A donor in a flat parabolic dot and a perpendicular magnetic field

The confinement has ω_x = 0.1 and ω_y = 0.25, and B = 1 lies along z. In effective atomic units and without spin, H = ½(p + A)² + 0.005x² + 0.03125y² − 1/r, with A = (−(5/7)y, (2/7)x). Enclose E, the lowest level with even parity under (x, y) → (−x, −y), in the 2D continuum.

Bounds, including intermediate ones, are rounded outwards (lower ones down, upper ones up). Gaps and percentages come from the printed numbers.

Expanded, H = H₀ − 1/r with H₀ = ½p² + (449/9800)x² + (449/1568)y² + (2/7)x p_y − (5/7)y p_x. Its normal modes have Ω⁴ − 1.0725Ω² + 0.000625 = 0, or Ω = 0.024147 and 1.0353. So its spectrum in the sector starts at E₀ ≈ 0.5297.

By the diamagnetic inequality, 0.4985(p + A)² − 1/r ≥ −2/0.997. The rest of H is at least 0.009, so E ≥ −1.998. Giving 0.05p² to the attraction puts its level n = 1/2 at −2/0.1. Then H₀ − 0.05p² has Ω⁴ − 1.006Ω² + 4.376e-6 = 0, or Ω = 0.002086 and 1.003, so it's at least 0.502. Together, E ≥ −19.498. From above, the trial function e^(−λr) with n, m = 1/2, 0 has ⟨H⟩ ≈ 0.5λ² − 2λ + 0.2491/λ², and λ = 2.1 gives E ≤ −1.938.

To prove E ≥ ε, show that H − ε has no negative eigenvalue. For a share t of the kinetic energy, write H − ε = [t(p² + λ²)/2 − 1/r] + W. The bracket is diagonal in the Sturmians, which are Coulomb functions with the common exponent λ and ⟨1/r⟩ = 1. Its entries are tλn − 1, with n = radial nodes + |m| + ½, so only the first few are negative. If W ≥ 0, then W ≥ WP(PWP)⁻¹PW for any projector P (Aronszajn), and with P on a few Sturmians that leaves a finite matrix. For one function φ, with w = ⟨s, Wφ⟩ on each Sturmian s, the determinant changes sign, so that one negative eigenvalue is lifted, if ⟨φ, Wφ⟩ + Σw²/(tλn − 1) < 0. Sturmians left out of a table have w = 0.

Take t = 0.104, λ = 10 and ε = −6.2. Then H₀ − 0.052p² has Ω⁴ − 1.0034Ω² + 1.3818e-6 = 0, or Ω = 0.0011735 and 1.0017, so it's at least 0.50143. That is at least ε + tλ²/2 = −1, so W ≥ 0. For the single Sturmian φ with n, m = 1/2, 0,
  Wφ = [4.48/r − 43.8 + (449/9800)x² + (449/1568)y² + (2/7)x p_y − (5/7)y p_x]φ.
The table has each operator's element between s and φ at λ = 1. By scaling, w is their sum with the weights −43.8/10 = −4.38, (449/9800)/10³ ≈ 4.5816e-5, (449/1568)/10³ ≈ 2.8635e-4, (2/7)/10 ≈ 0.028571 and (−5/7)/10 ≈ −0.071429, plus 4.48 for s = φ.
s (n, m) | overlap | x² | y² | x p_y | y p_x | w | tλn − 1 | w²/(tλn − 1)
1/2, 0 | 1/2 | 3/8 | 3/8 | 0 | 0 | 2.290 | −0.48 | −10.93
3/2, 0 | −1/2 | −9/8 | −9/8 | 0 | 0 | 2.190 | 0.56 | 8.564
5/2, 0 | 0 | 9/8 | 9/8 | 0 | 0 | 3.737e-4 | 1.6 | 8.7e-8
5/2, 2 | 0 | 5√6/16 | −5√6/16 | √6/8 | √6/8 | −0.01331 | 1.6 | 1.1e-4
5/2, −2 | 0 | 5√6/16 | −5√6/16 | −√6/8 | −√6/8 | 0.01294 | 1.6 | 1.0e-4
7/2, 0 | 0 | −3/8 | −3/8 | 0 | 0 | −1.246e-4 | 2.64 | 5.9e-9
7/2, 2 | 0 | −√30/16 | √30/16 | 0 | 0 | 8.234e-5 | 2.64 | 2.6e-9
7/2, −2 | 0 | −√30/16 | √30/16 | 0 | 0 | 8.234e-5 | 2.64 | 2.6e-9
The last column and ⟨φ, Wφ⟩ = 2.290 add up to −0.076 < 0. That lifts the bracket's only negative entry, so E ≥ −6.2.

A mixture φ = Σ c·s does better, at t = 0.087, λ = 8 and ε = −2.38. Then H₀ − 0.0435p² has Ω⁴ − 1.014703Ω² + 2.570387e-5 = 0, or Ω = 0.00503310 and 1.00731, so it's at least 0.50617. That covers ε + tλ²/2 = 0.404. With ⟨X⟩ for ⟨s, Xφ⟩ at λ = 8,
  w = ⟨s, Wφ⟩ = 7.304·n·c − 29.62⟨1⟩ + (449/9800)⟨x²⟩ + (449/1568)⟨y²⟩ + (2/7)⟨x p_y⟩ − (5/7)⟨y p_x⟩.
s (n, m) | c | ⟨1⟩ | ⟨x²⟩ | ⟨y²⟩ | ⟨x p_y⟩ | ⟨y p_x⟩ | w | tλn − 1 | w²/(tλn − 1)
1/2, 0 | 10 | 0.87500 | 0.018311 | 0.018311 | 0 | 0 | 10.609 | −0.652 | −172.62
3/2, 0 | −4 | −1.5000 | −0.075439 | −0.075439 | 0 | 0 | 0.58094 | 0.044 | 7.6703
5/2, 0 | 1 | 0.81250 | 0.12378 | 0.12378 | 0 | 0 | −5.7651 | 0.74 | 44.914
5/2, 2 | 0 | 0 | 0.059802 | −0.059802 | 0.68892 | 0.68892 | −0.30964 | 0.74 | 0.130
5/2, −2 | 0 | 0 | 0.059802 | −0.059802 | −0.68892 | −0.68892 | 0.28087 | 0.74 | 0.107
7/2, 0 | 0 | −0.18750 | −0.10181 | −0.10181 | 0 | 0 | 5.5199 | 1.436 | 21.218
7/2, 2 | 0 | 0 | −0.062849 | 0.062849 | −0.51349 | −0.51349 | 0.23518 | 1.436 | 0.0385
7/2, −2 | 0 | 0 | −0.062849 | 0.062849 | 0.51349 | 0.51349 | −0.20495 | 1.436 | 0.0293
9/2, 0 | 0 | 0 | 0.042480 | 0.042480 | 0 | 0 | 0.014111 | 2.132 | 9.34e-5
9/2, 2 | 0 | 0 | 0.028952 | −0.028952 | 0.14823 | 0.14823 | −0.070491 | 2.132 | 0.00233
9/2, −2 | 0 | 0 | 0.0289515 | −0.0289515 | −0.148232 | −0.148232 | 0.056564 | 2.132 | 0.00150
11/2, 0 | 0 | 0 | −0.0073242 | −0.0073242 | 0 | 0 | −0.0024329 | 2.828 | 2.09e-6
11/2, 2 | 0 | 0 | −0.0053069 | 0.0053069 | 0 | 0 | 0.0012765 | 2.828 | 5.76e-7
11/2, −2 | 0 | 0 | −0.0053069 | 0.0053069 | 0 | 0 | 0.0012765 | 2.828 | 5.76e-7
Here Σ cw = 98.00 and the last column sums to −98.51. Their total is negative, so E ≥ −2.38.

Now P takes all Sturmians with n ≤ N. The upper bound is Rayleigh–Ritz's in the same shells, with its own λ, and both are checked in interval arithmetic.
N | functions | λ | t | lower | upper | gap/binding | seconds, given λ
1/2 | 1 | 11 | 0.097 | −5.4 | −1.93 | 1.4 | 0.01
3/2 | 2 | 8 | 0.102 | −2.81 | −1.941 | 0.35 | 0.01
5/2 | 5 | 3 | 0.104 | −2.048 | −1.9486 | 0.040 | 0.01
9/2 | 13 | 2.5 | 0.104 | −1.94920 | −1.948943 | 1.0e-4 | 0.02
13/2 | 25 | 3 | 0.1 | −1.9489557 | −1.94895091 | 1.9e-6 | 0.01
19/2 | 50 | 3 | 0.1 | −1.948951130 | −1.948951105 | 1.0e-8 | 0.02
With E₀ ≈ 0.5297405025, the binding energy obeys 2.478691607 ≤ E₀ − E ≤ 2.478691633, and relative gaps use its lower end. The earlier lower bounds fall short of the best upper one by 2.0% (diamagnetic inequality), 708% (shared kinetic energy), 172% (one-function projection) and 17% (mixture). For a host like GaAs (mass 0.067, permittivity 12.5) the energy unit is 11.7 meV, so this level lies about 29.0 meV below E₀ at 6.75 T.

Perturbation theory from −2 adds 0.06228 at first order, and −0.004283 (|m| = 0) and −0.009810 (|m| = 2) at second order. Its total, −1.95181, is below the best lower bound by 0.12% of the binding energy.

The best Ritz function's moments (uncertified), with the first trial's in brackets, are ⟨1/r⟩ ≈ 4.09 (4.20), ⟨x²⟩ ≈ 0.171 (0.170), ⟨y²⟩ ≈ 0.170 (0.170) and ⟨L_z⟩ ≈ 3.19e-4 (0). The weights of abs(m) = 0, 2 and 4 are 0.99800, 0.00199 and 9.0e-6.

Other levels, bounded the same way:
sector | level | lower | upper | level − E ≥ | ≤
odd m | 1 | −0.1576 | −0.1575 | 1.7913 | 1.7915

Varying B:
B | E₀ | binding at least | at most
0.35 | 0.2475 | 2.2351 | 2.2352
0.7 | 0.3913 | 2.3624 | 2.3625
1 | 0.5297 | 2.4786 | 2.4787
1.4 | 0.7215 | 2.6307 | 2.6308